A Delsarte–Yudin test of a cyclic code of length 60 and dimension 10 over GF(2) as a ground state of 1/(r² + 2) on S⁵⁹

N = 1024 classical particles lie on the unit sphere in ℝ⁶⁰, and r is the chord between two. The energy E sums 1/(r² + 2) over all 523776 pairs, and E₀ is its minimum. The candidate is the sequences of length 60 over GF(2) that obey the linear recurrence with characteristic polynomial z¹⁰ + z⁷ + z⁶ + z⁵ + z⁴ + z³ + 1, with each symbol replaced by ±1 and the whole vector normalized.

Bounds are rounded outwards (lower ones down, upper ones up). Unlike other decimals, differences from a bound (also as percentages) use its printed value.

Words that differ in w places have the inner product 1 − (1/30)w. The code is linear, and listing it gives each word's partners as 18 at w = 20, 115 at w = 24, 180 at w = 28, 384 at w = 30, 210 at w = 32, 90 at w = 36, 21 at w = 40, 5 at w = 48.

With t = x·y = 1 − r²/2, a pair has f(t) = 1/(4 − 2t). The zonal polynomials of S⁵⁹ are P₁ = t, P₂ = (60t² − 1)/59, P₃ = (62t³ − 3t)/59, P₄ = (3968t⁴ − 372t² + 3)/3599, … Decimals are calculated from unrounded values, and then rounded.
t | partners n | f | P₂ | P₃ | P₄
−3/5 | 5 | 5/26 | 103/295 | −1449/7375 | 0.10651
−1/3 | 21 | 3/14 | 17/177 | −35/1593 | 863/291519
−1/5 | 90 | 5/22 | 7/295 | 13/7375 | −3457/2249375
−1/15 | 210 | 15/62 | −11/885 | 613/199125 | 0.00039596
0 | 384 | 1/4 | −1/59 | 0 | 3/3599
1/15 | 180 | 15/58 | −11/885 | −613/199125 | 0.00039596
1/5 | 115 | 5/18 | 7/295 | −13/7375 | −3457/2249375
1/3 | 18 | 3/10 | 17/177 | 35/1593 | 863/291519
So E/N = ½ Σ n f = 128.309352. The candidate's structure factors S_k = 1 + Σ n P_k are S₁ = 0, S₂ = 0, S₃ = 0, S₄ = 1.8075, so it's a 3-design. Any configuration's S_k are sums of squares, and for h = Σ c_k P_k,
2E/N = 1024c₀ − h(1) + Σ n (f − h) + Σ_(k≥1) c_k S_k.
A bound needs h ≤ f and c₁, c₂, … ≥ 0.

In an ideal 3-design, the 1023 partners would have Σt = −1, Σt² = 241/15, Σt³ = −1. Gauss quadrature puts them at the roots of 14445t² + 885t − 226, that is at −0.1594, 0.0981, with weights 393.71, 629.29. Let h touch f nearby. The divided differences of f at −1/6, −1/6, 1/10, 1/10 are
order 0: 3/13, 3/13, 5/19, 5/19
order 1: 18/169, 30/247, 50/361
order 2: 180/3211, 300/4693
order 3: 1800/61009
Newton's products expand as
t + 1/6 = 1/6 + P₁
(t + 1/6)² = 2/45 + (1/3) P₁ + (59/60) P₂
(t + 1/6)²(t − 1/10) = 1/900 + (239/5580) P₁ + (413/1800) P₂ + (59/62) P₃
So h = 15316/61009 + 0.126458339 P₁ + (3776/61009) P₂ + (53100/1891279) P₃. The slack f − h = (1800/61009)(t + 1/6)²(t − 1/10)²/(2 − t) is nonnegative on [−1, 1). Hence E₀/N ≥ (1024c₀ − h(1))/2 = (1024 × 15316/61009 − 28520/61009)/2, and
128.30126 ≤ E₀/N ≤ 128.30936.

These bounds differ by 0.00810, which is 7.7% of the 0.105 saved over random positions. Of the slack, 32.3% comes from t = −3/5, 8.6% from t = −1/3, 0.7% from t = −1/5, 5.2% from t = −1/15, 9.7% from t = 0, 1.0% from t = 1/15, 15.7% from t = 1/5 and 26.8% from t = 1/3.

Lower degrees give 127.81 (degree 1, contacts at −0.001) and 128.14 (degree 2, contacts at −1, 0.015).